Consistent marginals for the spin-1 XX chain with single-ion anisotropy

Each site n ∈ ℤ has a spin Sₙ of length 1 (ħ = 1), and

H = Σₙ [SˣₙSˣₙ₊₁ + SʸₙSʸₙ₊₁ + 0.25 (Sᶻₙ)²].

Bound the ground-state energy per site, e, by requiring a cluster's density matrix to look translation invariant.

Gaps and percentages come from the printed, rounded numbers, unless stated otherwise.

On S₁…S₄, sharing each term equally among its copies gives

K = (1/3) (Sˣ₁Sˣ₂ + Sʸ₁Sʸ₂ + Sˣ₂Sˣ₃ + Sʸ₂Sʸ₃ + Sˣ₃Sˣ₄ + Sʸ₃Sʸ₄) + (1/16) [(Sᶻ₁)² + (Sᶻ₂)² + (Sᶻ₃)² + (Sᶻ₄)²],

whose translates add up to H. The lowest sectors of K begin at −1.078904 for total Sᶻ = 0 (19 states), −1.003 for ±1 (16) and −0.764 for ±2 (10). So e ≥ −1.0790 (bounds are verified and rounded outwards). Averaged over translations, the true state has the same reduced density matrix (marginal) on S₁S₂S₃ and S₂S₃S₄, and minimizing ⟨K⟩ under that condition raises the bound to −1.0575. To see what matters, each row below requires one more operator to have the same mean on all its copies in the cluster. Each was picked for its gain and simplicity, from up to 13 tried at that step.

operator | copies' means in the previous optimal density matrix | e ≥ | part of the full gain so far
(Sₙ·Sₙ₊₁)² | 2.86, 2.29, 2.86 | −1.0669 | 56%
(Sᶻₙ)²(Sᶻₙ₊₁)² | 0.214, 0.262, 0.214 | −1.0579 | 98%

The multipliers of these conditions add terms that cancel between translates. Rounded, they give the certificate

K′ = 0.35 (Sˣ₁Sˣ₂ + Sʸ₁Sʸ₂) + 0.3 (Sˣ₂Sˣ₃ + Sʸ₂Sʸ₃) + 0.35 (Sˣ₃Sˣ₄ + Sʸ₃Sʸ₄) + 0.05 (Sᶻ₁)² + 0.075 (Sᶻ₂)² + 0.075 (Sᶻ₃)² + 0.05 (Sᶻ₄)² + 0.05 (S₁·S₂)² − 0.1 (S₂·S₃)² + 0.05 (S₃·S₄)² − 0.2 (Sᶻ₁)²(Sᶻ₂)² + 0.4 (Sᶻ₂)²(Sᶻ₃)² − 0.2 (Sᶻ₃)²(Sᶻ₄)².

The lowest sectors of K′ begin at −1.0581 for total Sᶻ = 0, −1.016 for ±1 and −0.859 for ±2. So e ≥ −1.0581. The last row's −1.0579 uses the multipliers before rounding, and the full −1.0575 uses all the conditions, in separate certificates.

On S₁…S₅, equal shares give −1.0573, and equal marginals on S₁…S₄ and S₂…S₅ give −1.0358.

operator | copies' means in the previous optimal density matrix | e ≥ | part of the full gain so far | lost if only this row is dropped (from unrounded values)
(Sₙ·Sₙ₊₁)² | 2.79, 2.35, 2.35, 2.79 | −1.0441 | 61% | under 0.1%
(Sᶻₙ)²(Sᶻₙ₊₁)² | 0.207, 0.254, 0.254, 0.207 | −1.0378 | 91% | under 0.1%
(Sᶻₙ)² | 0.443, 0.457, 0.429, 0.457, 0.443 | −1.0365 | 97% | 3%
SˣₙSˣₙ₊₁ + SʸₙSʸₙ₊₁ | −1.150, −1.145, −1.145, −1.150 | −1.0358 | 100% | 3%

Rounded, the multipliers of these conditions give

K″ = 0.12 (Sˣ₁Sˣ₂ + Sʸ₁Sʸ₂) + 0.38 (Sˣ₂Sˣ₃ + Sʸ₂Sʸ₃) + 0.38 (Sˣ₃Sˣ₄ + Sʸ₃Sʸ₄) + 0.12 (Sˣ₄Sˣ₅ + Sʸ₄Sʸ₅) − 0.02 (Sᶻ₁)² + 0.08 (Sᶻ₂)² + 0.13 (Sᶻ₃)² + 0.08 (Sᶻ₄)² − 0.02 (Sᶻ₅)² + 0.02 (Sᶻ₁)²(Sᶻ₂)² − 0.02 (Sᶻ₂)²(Sᶻ₃)² − 0.02 (Sᶻ₃)²(Sᶻ₄)² + 0.02 (Sᶻ₄)²(Sᶻ₅)².

The multiplier of (Sₙ·Sₙ₊₁)² rounds to zero. The lowest sectors of K″ begin at −1.0372 for total Sᶻ = 0, −1.019 for ±1 and −0.952 for ±2. So e ≥ −1.0372. The last row's −1.0358 uses the multipliers before rounding, in a separate certificate.

Matrix-product states of bond dimension χ give e ≤ −0.985 (χ = 2), −0.996 (χ = 4), −0.998 (χ = 8) and −0.999 (χ = 16 to 32). The best product state found has −0.879, so the correlation energy is about 0.120. The table's three lower bounds impose no condition, equal means for the terms of H, and equal marginals. The gap from the third to −0.999 is given relative to the correlation energy.

cluster | states | no condition | terms of H | marginals | gap | time
S₁S₂ | 9 | −1.295 | −1.295 | −1.295 | 247% | 0.5 s
S₁S₂S₃ | 27 | −1.118 | −1.104 | −1.104 | 88% | 0.05 s
S₁…S₄ | 81 | −1.0790 | −1.0575 | −1.0575 | 49% | 0.08 s
S₁…S₅ | 243 | −1.0573 | −1.0358 | −1.0358 | 31% | 0.3 s

Hence −1.0358 ≤ e ≤ −0.999. The lower bound comes from the marginals on S₁…S₅, by a separate certificate that is not printed. On S₁…S₅, operators outside H add nothing to the digits of −1.0358.

uncertified mean | optimum on 4 spins | on 5 | trial state
SˣₙSˣₙ₊₁ + SʸₙSʸₙ₊₁ | −1.168 | −1.147 | −1.112
(Sᶻₙ)² | 0.444 | 0.446 | 0.452
(Sₙ·Sₙ₊₁)² | 2.505 | 2.438 | 2.353
(Sᶻₙ)²(Sᶻₙ₊₁)² | 0.232 | 0.227 | 0.226

The optimum has entropy under 0.01 bits on S₁…S₄ but 1.43 on S₁S₂S₃, a drop that no translation-invariant state can have. On S₁…S₅ the drop is 1.4 bits.

With coefficient g on O = (Sᶻₙ)², equal marginals within S₁…S₅ and freshly optimized trial states with χ ≤ 16 give:

g | e ≥ | e ≤ | product state | gap | ⟨O⟩ at the optimum | in the trial state
0.125 | −1.093 | −1.056 | −0.938 | 31% | 0.462 | 0.468
0.25 | −1.0358 | −0.999 | −0.879 | 31% | 0.446 | 0.452
0.375 | −0.982 | −0.943 | −0.821 | 32% | 0.430 | 0.435
0.5 | −0.929 | −0.890 | −0.766 | 31% | 0.413 | 0.418
0.75 | −0.830 | −0.790 | −0.660 | 31% | 0.378 | 0.382